Delsarte–Yudin bounds for 37 pure states on ℂP⁴ with the long-range repulsion −r^(3/2)

N = 37 pure states of a system with 5 levels act as classical particles. Unit vectors x and y have the distance r = √(1 − |⟨x,y⟩|²). The energy E sums −r^(3/2) over all 666 pairs, and E₀ is its minimum.

Bounds are rounded outwards (lower ones down, upper ones up). Gaps come from the printed bounds.

With t = |⟨x,y⟩|², a pair has f(t) = −(1 − t)^(3/4). The zonal polynomials of ℂP⁴ are P₁ = (5t − 1)/4, P₂ = (21t² − 12t + 1)/10, P₃ = (84t³ − 84t² + 21t − 1)/20, P₄ = (330t⁴ − 480t³ + 216t² − 32t + 1)/35, … By the addition theorem, each structure factor S_k = 1 + (2/37) Σ_pairs P_k(t) is a sum of squares. For h = Σ c_k P_k,
E = 684.5 c₀ − 18.5 h(1) + Σ_pairs (f − h) + 18.5 Σ_(k≥1) c_k S_k,
so E₀ ≥ 684.5 c₀ − 18.5 h(1) if h ≤ f and c₁, c₂, … ≥ 0.

Where should h touch f? The uniform moments are ⟨t^j⟩ = 1/5, 1/15, 1/35, … If S₁ to S_m vanished, a particle's 36 partners would have Σ t^j = 37⟨t^j⟩ − 1 = 32/5, 22/15, 2/35, … up to j = m. Rule m, the Gauss or Radau quadrature for these sums, puts w partners at each root t of a polynomial. As f's derivatives are nonnegative, its Hermite interpolant there is an h ≤ f. Each has c_k ≥ 0, and proves E₀ ≥ 18.5 Σ w f. The last column is the rule's own 1 + Σ w P_(m+1)(t), which no real configuration can make negative. All entries are calculated from the unrounded t and w.
m | polynomial | t (w) | f(t) | lower bound | S_(m+1)
1 | 45t − 8 | 0.178 (36) | −0.8635 | −575.064 | −0.69
2 | t(48t − 11) | 0 (8.07), 0.229 (27.93) | −1.000, −0.8227 | −574.3765 | 1.2
At m = 3, 126t² + 78t − 19 has a root outside (0, 1). Rule 2 has S₄ = 1.3, S₅ = 0.62, S₆ = 1.2, S₇ = 0.95, S₈ = 0.98, and nothing negative up to k = 14, so by duality those degrees add nothing.

For an explicit h of degree 2, round the nodes to 0, 0.25, 0.25 (doubled where h is tangent). Calculated unrounded and shown to 7 decimals, f's divided differences are
order 0: −1, −0.8059274, −0.8059274
order 1: 0.7762902, 0.8059274
order 2: 0.118549
h = −1 + 0.7762902t + 0.118549t(t − 0.25)
= −1 + 0.746653t + 0.118549t²
= −0.8427661 + 0.6515162 P₁ + 0.0564519 P₂.
Here f − h = t(t − 0.25)² f⁽³⁾(ξ)/6 ≥ 0, h(1) = −0.134798 and E₀ ≥ −574.380.

The best of 623 numerical descents has, numerically, 37 inequivalent sites, with t from 8×10⁻⁵ to 0.327. Its verified energy gives −574.3765 ≤ E₀ ≤ −574.3522. Random positions average −560.84, so the correlation energy (the amount that the upper bound saves) is 13.51. Relative to the correlation energy, the gap is 5.3% at degree 1 and 0.18% at 2.

Of the remaining gap of 0.0243, Σ (f − h) supplies 95.5% (all shares are uncertified, and from unrounded values). Here the trial's pairs are assigned to the relaxed optimum's nearest shell in t:
r | partners, relaxed | partners, trial | share of gap
0.878 | 27.9 | 26.49 | 56.9%
1.000 | 8.07 | 9.51 | 38.6%
The S_k supply 4.5%. Forbidding P_k at degree 2 adds the last column to the relative gap. A 0 means zero within the solvers' tolerance.
k | c_k | relaxed S_k | trial S_k | share of gap | loss
1 | 0.651 | 0 | 3.1×10⁻⁷ | under 0.1% | 678%
2 | 0.0552 | 0 | 0.0011 | 4.5% | 5.1%

No slack term can exceed the gap, so a ground state has every r ≥ 0.47 (by interval bounds on the last f − h; the trial's least is 0.820) and S₁ ≤ 0.0243/(18.5c₁) ≤ 0.0021.